Weighted clusters for the spin-1/2 Heisenberg model on the ruby lattice, J = (0.2, 1)

Spins 1/2 sit on the infinite ruby lattice (3.4.6.4). Its 2D cell has six sites (A1 to A6), and A4(0,1) is A4 shifted by (0,1) cells. Each cell's twelve bonds form two symmetry classes:
class 1, J₁ = 0.2: A1–A3, A1–A6, A2–A4, A2–A5, A3–A6, A4–A5 (making triangles)
class 2, J₂ = 1: A1–A2, A1–A4(0,1), A2–A3(−1,0), A3–A5(0,1), A4–A6(−1,0), A5–A6 (making hexagons)
H = Σ J Sᵢ·Sⱼ counts each bond once, with ħ = 1. Bound the ground-state energy per site, e.

Bounds are rounded outwards (lower ones down, upper ones up), and a tiny safety margin can shift even round values. Unless stated otherwise, gaps and percentages come from the printed numbers.

Let c₁, c₂ be the means of ⟨S·S⟩ over each class. Then e = 0.2 c₁ + c₂. Adding angular momenta shows 2c₂ ≥ −1 on a two-arm star (A1, A2, A4(0,1)) and c₁ + 2c₂ ≥ −5/4 on a three-arm star (A1, A2, A3, A4(0,1)). Multiplying by 0.3 and 0.2 and summing gives e ≥ −0.5500.

Any state bounds e from above. These repeat a unit along the given cell vectors, perhaps with commuting or disjoint gates on top, so that interval arithmetic can evaluate them on the infinite lattice.
optimized unit | repeated by | e ≤
18 unentangled spins | (1,1) (1,−2) | −0.275 + 10⁻⁶
18 spins with 36 commuting gates exp(−iθSᶻSᶻ), one a bond, in local axes | (1,1) (1,−2) | −0.4193
one 12-site cluster | (1,0) (1,−2) | −0.4680
two 12-site clusters joined by eight 3-site gates | (2,−2) (1,1) | −0.4680

For Anderson's cluster bound, spread one cell's total couplings, 1.2 for c₁ and 6 for c₂, over the matching terms in a cluster, to make an operator W. Averaged over its symmetry copies, ⟨W⟩ = 6e in the ground state, so e ≥ λ/6 for its lowest eigenvalue λ. The weights can be tuned, and other terms added with weights that cancel over equivalent places, since neither changes that average. These are six of 48 clusters tried with tuned weights, each the best trade-off of bound and simplicity in its size range, except V, picked as a weaker contrast:
I, A1 with its four neighbours: A1, A3, A6, A2, A4(0,1)
II, A1 with its four neighbours and three further sites: A1, A2, A4(0,1), A3(−1,0), A6(−1,1), A5(−1,1), A3, A6
III, A1 with its four neighbours and five further sites: A1, A2, A4(0,1), A3(−1,0), A6(−1,1), A5(−1,1), A3, A6, A6(−1,0), A3(−1,1)
IV, A1 with its four neighbours and seven further sites: A1, A2, A4(0,1), A3(−1,0), A6(−1,1), A5(−1,1), A3, A6, A5, A5(0,1), A4, A2(0,1)
V, a class-1 triangle with its six neighbours and three further sites: A1, A3, A6, A2, A5, A2(1,0), A4(1,0), A4(0,1), A5(0,1), A4, A2(0,1), A5(1,0)
VI, A1 with its four neighbours and nine further sites: A1, A2, A4(0,1), A3(−1,0), A6(−1,1), A5(−1,1), A3, A6, A5, A5(0,1), A4, A2(0,1), A6(−1,0), A3(−1,1)

The table has certified lower bounds on e, with the number of free weights in brackets. The gap is from a row's best bound to the best trial state's energy, relative to that energy's magnitude, 0.4680.
cluster | sites | bonds by class | equal weights | tuned weights | added pair terms | added four-site terms | gap | seconds
I | 5 | 3+2 | −0.5501 | −0.5157 (1) | none free | none free | 10% | <0.1
II | 8 | 3+6 | −0.5172 | −0.4823 (3) | −0.4807 (7) | −0.4807 (24) | 2.7% | 0.1
III | 10 | 5+6 | −0.5020 | −0.4806 (4) | −0.4787 (13) | −0.4783 (109) | 2.2% | 1
IV | 12 | 9+8 | −0.5436 | −0.4783 (7) | −0.4768 (23) | not run | 1.9% | 1
V | 12 | 12+6 | −0.5275 | −0.5089 (2) | −0.5066 (3) | −0.5066 (11) | 8.2% | 0.4
VI | 14 | 11+10 | −0.5852 | −0.4781 (9) | −0.4765 (34) | not run | 1.8% | 15
On VI, tuned weights close 91% of the gap from −0.5852 and added pair terms 1.4%. The 10 sites of III beat the 12 of V by 0.0283.

Number the sites of IV from 1 to 12. Each row's terms share its weight evenly.
for | terms | equal weight | mean in a ground state of that W | tuned weight
c₁ | 1–7, 1–8 | 4/15 | −0.049 | 0.283
c₁ | 2–9, 3–10 | 4/15 | −0.049 | 0.401
c₁ | 2–11, 3–12 | 4/15 | −0.076 | 0.419
c₁ | 7–8 | 2/15 | −0.028 | 0.031
c₁ | 9–11, 10–12 | 4/15 | −0.058 | 0.066
c₂ | 1–2, 1–3 | 1.5 | −0.462 | 3.021
c₂ | 2–4, 3–5 | 1.5 | −0.462 | 2.002
c₂ | 4–6, 5–6 | 1.5 | −0.467 | 0.96
c₂ | 7–10, 8–9 | 1.5 | −0.739 | 0.017
Equal weights let c₂ be −0.739 on 7–10 but −0.462 on the equivalent 1–2. Tuning gives these two terms the weights 0.0085 and 1.5, and both means become −0.458 in a mixture of the tuned W's lowest states. For total Sᶻ = 0, 1, 2, 3, 4, W's lowest levels are −2.8698, −2.8692, −2.8555, −2.8075, −2.2794, and no other sector goes below the least of them. With these rounded weights, interval Cholesky factorization proves W ≥ −2.8698, so e ≥ −0.4783.

That optimum still tells apart operators that the lattice makes equivalent. Added terms equalize the sets (a), (b) and (c) in turn, each the best of up to four tried, using eight of the 16 further free weights.
set | added terms | mean just before its turn | weight
(a) | S·S on 1–11, 1–12 | 0.080 | −0.052
(a) | S·S on 2–7, 3–8 | 0.087 | −0.001
(a) | S·S on 4–9, 5–10 | 0.087 | 0.103
(a) | S·S on 7–9, 8–10 | −0.060 | −0.023
(a) | S·S on 7–12, 8–11 | −0.070 | −0.027
(b) | S·S on 2–10, 3–9 | −0.067 | 0.182
(b) | S·S on 4–8, 5–7 | −0.088 | −0.066
(b) | S·S on 6–11, 6–12 | −0.089 | −0.116
(c) | S·S on 2–12, 3–11 | −0.073 | 0.177
(c) | S·S on 4–7, 5–8 | −0.089 | −0.102
(c) | S·S on 6–9, 6–10 | −0.091 | −0.075
The nine earlier weights are now 0.405, 0.402, 0.333, 0.008, 0.052, 3.805, 2.029, 0.167, −0.001. With this rounding, W ≥ −2.8621, so e ≥ −0.4771, a gain of 0.0012. With unrounded weights, the three steps bring 61%, 19% and 20% of the gain. The table's −0.4768 comes from a separate certificate, with all 23 free weights tuned to seven decimals.

The best lower bound is the table's entry for VI with added pair terms, whose certificate isn't printed. So −0.4765 ≤ e ≤ −0.4680, which is 0.1930 to 0.2015 below the unentangled state's −0.275. Diagonalizing 18 sites with periods (1,1) (1,−2) gives an uncertified −0.4749.
uncertified mean | optimum of cluster VI | best trial state | difference × coefficient in e
c₁ | −0.0842 | −0.0093 | 0.0150
c₂ | −0.4596 | −0.4662 | −0.0066
The last column adds up to 0.0084, which differs from cluster VI's gap of 0.0085 owing to rounding.

Retuning cluster IV, without added terms, at other values of J₁ gives these bounds, beside its uncertified means:
J₁ | e ≥ | c₁ | c₂
−0.4 | −0.5093 | 0.17 | −0.44
−0.2 | −0.4795 | 0.12 | −0.46
0 | −0.4672 | 0.00 | −0.47
0.4 | −0.5034 | −0.14 | −0.45
0.6 | −0.5348 | −0.17 | −0.43
1 | −0.6074 | −0.19 | −0.41
Used as a trial state at another J₁, the original ground state has energy e + (c₁)(J₁ − 0.2), which can't be below that row's bound. Since e ≤ −0.4680, J₁ = 0.6 gives c₁ ≥ (−0.5348 + 0.4680)/0.4 ≥ −0.167 and J₁ = 0 gives c₁ ≤ (−0.4672 + 0.4680)/(−0.2) ≤ −0.004.